Barta bounds for the 1sσ level of NaLi¹³⁺ at R = 0.2

An electron in ℝ³ has H = −½Δ − 11/r_A − 3/r_B in atomic units, with A and B fixed 0.2 apart. With ξ = (r_A+r_B)/0.2 and η = (r_B−r_A)/0.2, 1sσ is f(ξ)g(η), where f has no node and g has no node. We enclose its energy E without any integral.

Bounds are rounded outwards (lower ones down, upper ones up). Gaps come from the printed bounds.

The atomic ψ = exp(−11r_A) has Hψ/ψ = −121/2 − 3/r_B, which has no floor. With both cusps, exp(−11r_A − 3r_B) has Hψ/ψ = −65 − 33cos θ, where AB subtends θ at the electron, so −98 ≤ E ≤ −32.

For E = −50p², 2r_Ar_B(H−E) acts on fg as the sum of
X = −(ξ²−1)∂² − 2ξ∂ + p²(ξ²−1) − 2.8ξ and Y = −(1−η²)∂² + 2η∂ + p²(1−η²) − 1.6η.
X's lowest eigenvalue α and Y's lowest β grow with p and cancel at 1sσ, so α + β ≥ 0 at some p proves E ≥ −50p². By Barta's inequality they lie within the ranges of Xf/f and Yg/g for positive trial functions.

From below, take p = 1.232, t = (ξ−1)/(ξ+1) in [0,1), and f = (ξ+1)^(0.137) e^(−1.232ξ)h(t). Then Xf/f has the term (2.464×1.137 − 2.8)ξ ≥ 0.001568, and the rest is −0.4746 − 0.0188t − [t(1−t)²h″ + (1 − 6.654t + 0.726t²)h′]/h. Put h = exp(∫v dt) with v = 0.003. That makes the rest
−0.4776 + 0.0012t − 0.0022t² − (9×10⁻⁶)t³,
whose turning and end values are −0.4776 at t = 0, −0.4774 at 0.27 and −0.4786 at 1. Adding the ξ term's 0.001568, α ≥ −0.477.
Put g = exp(∫v dη) with v = 0.884 + 0.239η − 0.084η². Then Yg/g = 1.5178 − 1.6η − 1.5178η² − (1−η²)(1.0205 + 0.2546η − 0.0914η² − 0.0402η³ + 0.0071η⁴) + 2η(0.884 + 0.239η − 0.084η²)
= 0.4974 − 0.0866η + 0.0720η² + 0.1267η³ − 0.0984η⁴ − 0.0402η⁵ + 0.0071η⁶,
whose turning and end values are 0.4780 at η = −1, 0.5389 at −0.56, 0.4795 at 0.39, 0.4875 at 0.81 and 0.4780 at 1. So β ≥ 0.478, α + β ≥ 0.001, and E ≥ −50(1.232)² ≥ −75.90. Here and below, coefficients are shown rounded, but each step and value uses the exact ones.

From above, take p = 1.226, and f = (ξ+1)^(0.141) e^(−1.226ξ)h(t). Then Xf/f has the term (2.452×1.141 − 2.8)ξ ≤ −0.002268, and the rest is −0.4867 − 0.0199t − [t(1−t)²h″ + (1 − 6.622t + 0.718t²)h′]/h. Put h = exp(∫v dt) with v = 0.003. That makes the rest
−0.4897 − (2×10⁻⁵)t − 0.0021t² − (9×10⁻⁶)t³,
which runs from −0.4897 at t = 0 to −0.4919 at 1. Adding the ξ term's −0.002268, α ≤ −0.492.
Put g = exp(∫v dη) with v = 0.906 + 0.198η − 0.064η². Then Yg/g = 1.5031 − 1.6η − 1.5031η² − (1−η²)(1.0188 + 0.2308η − 0.0768η² − 0.0253η³ + 0.0041η⁴) + 2η(0.906 + 0.198η − 0.064η²)
= 0.4842 − 0.0188η − 0.0115η² + 0.1281η³ − 0.0809η⁴ − 0.0253η⁵ + 0.0041η⁶,
whose turning and end values are 0.3120 at η = −1, 0.4864 at −0.18, 0.4803 at 0.31, 0.4871 at 0.80 and 0.4800 at 1. So β ≤ 0.488, α + β ≤ −0.004, and E ≤ −50(1.226)² ≤ −75.15.

At p = 1.232, α's floor −0.477 becomes −0.492 without the coefficient 0.003. At p = 1.232, β's floor 0.478 becomes −1.29 without the coefficient 0.884, 0.00 without the coefficient 0.239 and 0.31 without the coefficient −0.084. Without (ξ+1)^(0.137), Xf/f would fall like −0.336ξ and give no bound.

Tuning p and the polynomials in the two exponents, of the listed degrees in t and η, gives these bounds on E. It starts from a fit to the finite-difference results below. The slack is how far the floors lie under α and β at the true p.
degrees | lower | upper | gap/(−E) | slack under α, β | time
0, 0 | −219 | −39 | 238% | 0.02, 2 | 4 ms
0, 1 | −98.1 | −73.3 | 33% | 0.02, 0.5 | 30 ms
1, 2 | −77.6 | −74.7 | 3.8% | 0.0003, 0.07 | 90 ms
1, 3 | −75.80 | −75.32 | 0.64% | 0.0003, 0.01 | 80 ms
2, 4 | −75.506 | −75.478 | 0.037% | 6×10⁻⁶, 0.0004 | 70 ms
3, 6 | −75.4954 | −75.4914 | 0.0053% | <10⁻⁶, 7×10⁻⁵ | 0.1 s
4, 8 | −75.493533 | −75.493485 | 6.4×10⁻⁵% | <10⁻⁶, <10⁻⁶ | 0.1 s

Finite differences, uncertified, give E ≈ −75.4935 and α = −β ≈ −0.4848. At degree 3, the best Yg/g touches its floor at −1.00 (weight 0.06), 0.40 (weight 0.63) and 1.00 (weight 0.31), the weights being the Lagrange multipliers of the search for the highest floor. As a distribution these have ⟨η⟩ = 0.50 and ⟨η²⟩ = 0.47, against the true 0.51 and 0.46.